Ground-state phase diagram of the hard-core lattice gas on the checkerboard lattice

The infinite checkerboard lattice consists of the integer points (x, y) with x + y odd, with metric R² = x² + y². Only symmetries that also keep the grid of points with x and y both even count. Each site has an occupation n = 0 or 1, and H = Σ V nᵢnⱼ − Σ μ nᵢ, counting each pair once, with couplings labelled by symmetry class. No two particles may form a pair of class 1, 2, 2′, 3 or 4.

class | R² | example | pairs per site
1 | 2 | (1,0) to (0,1) | 2
2 | 4 | (−1,0) to (1,0) | 1
2′ | 4 | (0,1) to (2,1) | 1
3 | 8 | (−1,0) to (1,2) | 2
4 | 10 | (3,0) to (0,1) | 4
5 | 16 | (−3,0) to (1,0) | 1
5′ | 16 | (0,1) to (4,1) | 1
6 | 18 | (3,0) to (0,3) | 2

Bound the ground-state energy per site, E₀, for all real V₅, V₅′, V₆ and μ.

With spatial averages θ = ⟨n⟩ and P = ⟨nᵢnⱼ⟩, the energy per site is E = −μθ + V₅P₅ + V₅′P₅′ + 2V₆P₆. An inequality that holds in every state of a small cluster can be averaged over all the cluster's symmetry images. That makes it a linear constraint on these moments in any configuration, periodic or not. Below, a, b, c, … are the values on a cluster's sites, in order, and brackets give the classes of their pairs.

On the triangle a (−3,0), b (1,0), c (0,3) [bc excluded; ab in class 5; ac in 6], the integer N = b+c−a has ⟨N⟩ = θ and ⟨N²⟩ = 3θ − 2P₅ − 2P₆, so N(N−1) ≥ 0 gives L₁ = θ − P₅ − P₆ ≥ 0.
On the triangle a (1,−2), b (0,1), c (4,1) [ab excluded; bc in 5′; ac in 6], (a+b−c)(a+b−c−1) ≥ 0 gives L₂ = θ − P₅′ − P₆ ≥ 0.
On a (1,−2), b (0,−1), c (2,−1), d (−1,0), e (1,0), f (3,0), g (0,1), k (2,1), l (1,2) [ab, ac, ad, ae, af, ag, ak, bc, bd, be, bf, bg, bk, bl, cd, ce, cf, cg, ck, cl, de, dg, dk, dl, ef, eg, ek, el, fg, fk, fl, gk, gl, kl excluded; df in 5; al in 5′], N = a+b+c+d+e+f+g+k+l has ⟨N⟩ = 9θ and ⟨N²⟩ = 9θ + 2P₅ + 2P₅′, so (N−1)(N−2) ≥ 0 gives L₃ = 1 − 9θ + P₅ + P₅′ ≥ 0.
On a (−1,−2), b (1,−2), c (3,−2), d (0,−1), e (2,−1), f (−1,0), g (1,0), k (3,0), l (0,1), m (2,1), o (−1,2), p (1,2), r (3,2), add these lines, whose means follow the arrows:
  a + c + o + r − 4(b + d + e + f + g + k + l + m + p) → −32θ
  4fk − 2(ac + or) → 0, in class 5
  4bp − 2(ao + cr) → 0, in class 5′
  −(am + cl + dr + eo) → −4P₆
Over 43 allowed states the least sum is −4, so L₄ = 1 − 8θ − P₆ ≥ 0.
On a (−1,−2), b (1,−2), c (−2,−1), d (0,−1), e (2,−1), f (−1,0), g (1,0), k (3,0), l (−2,1), m (0,1), o (2,1), p (−1,2), r (1,2), s (0,3), add:
  a + c − (b + d + e + f + g + k + l + m + o + p + r + s) → −10θ
  ds + fk → 2P₅
  br + lo → 2P₅′
  2ks + bl + ep − (ao + cr) → 2P₆
  es + kp − (ak + cs) → 0, in a further class 7, with R² = 20
  bp + el − (ar + co) → 0, in a further class 7′, with R² = 20
  bs + kl − (as + ck) → 0, in a further class 8, with R² = 26
Over 42 allowed states the least sum is −1, so L₅ = 1 − 10θ + 2P₅ + 2P₅′ + 2P₆ ≥ 0.

These, with the obvious P₅ ≥ 0, P₅′ ≥ 0 and P₆ ≥ 0, enclose a polytope with 7 vertices. As E is linear, its least value at a vertex bounds E₀ from below.

vertex | k with Lₖ = 0 | θ | P₅ | P₅′ | P₆ | E
I | 1, 2 | 0 | 0 | 0 | 0 | 0
II | 1, 2, 4 | 1/8 | 1/8 | 1/8 | 0 | (V₅ + V₅′ − μ)/8
III | 1, 3, 4, 5 | 1/8 | 1/8 | 0 | 0 | (V₅ − μ)/8
IV | 2, 3, 4, 5 | 1/8 | 0 | 1/8 | 0 | (V₅′ − μ)/8
V | 5 | 1/10 | 0 | 0 | 0 | −μ/10
VI | 1, 2, 3, 4 | 1/9 | 0 | 0 | 1/9 | (2V₆ − μ)/9
VII | 3, 5 | 1/9 | 0 | 0 | 1/18 | (V₆ − μ)/9

Periodic structures realize these:
I: the empty lattice.
II: particles only at (0,1), with periods (4,0), (0,4) (8-site 2×2 cell).
III: particles only where 2x + y ≡ 0 mod 8 (8-site cell).
IV: particles only where 2x + y ≡ 1 mod 8 (8-site cell).
V: particles only where 2x − y ≡ 1 mod 10 (10-site √5×√5 cell).
VI: particles only at (0,1), (3,4), with periods (6,0), (0,6) (18-site 3×3 cell).
VII: particles only where 2x − y ≡ 0 mod 9 (18-site cell).

As all 7 are realized, the bound is always exact. A realized vertex is a ground state wherever no adjacent vertex (in brackets) is lower, for example:
V: μ ≥ 0 (I), 5V₅ ≥ μ (III), 5V₅′ ≥ μ (IV), 10V₆ ≥ μ (VII).
VI: μ ≥ 2V₆ (I), 9V₅ + 9V₅′ ≥ 16V₆ + μ (II), 9V₅ ≥ 16V₆ + μ (III), 9V₅′ ≥ 16V₆ + μ (IV), V₆ ≤ 0 (VII).
VII: 9V₅ ≥ 8V₆ + μ (III), 9V₅′ ≥ 8V₆ + μ (IV), μ ≥ 10V₆ (V), V₆ ≥ 0 (VI).

The last table starts from the box in which each moment has its own range, and admits the Lₖ by cluster size. It counts the region's vertices and those that a structure realizes. The searches whose results were kept took 0.3 s, with candidate clusters and inequalities already listed.

inequalities | vertices | realized | relative volume
none | 16 | 1 | 60000
up to 3 sites | 6 | 1 | 5000
up to 9 sites | 6 | 4 | 1.10
up to 13 sites | 6 | 5 | 1.02
up to 14 sites | 7 | 7 | 1.00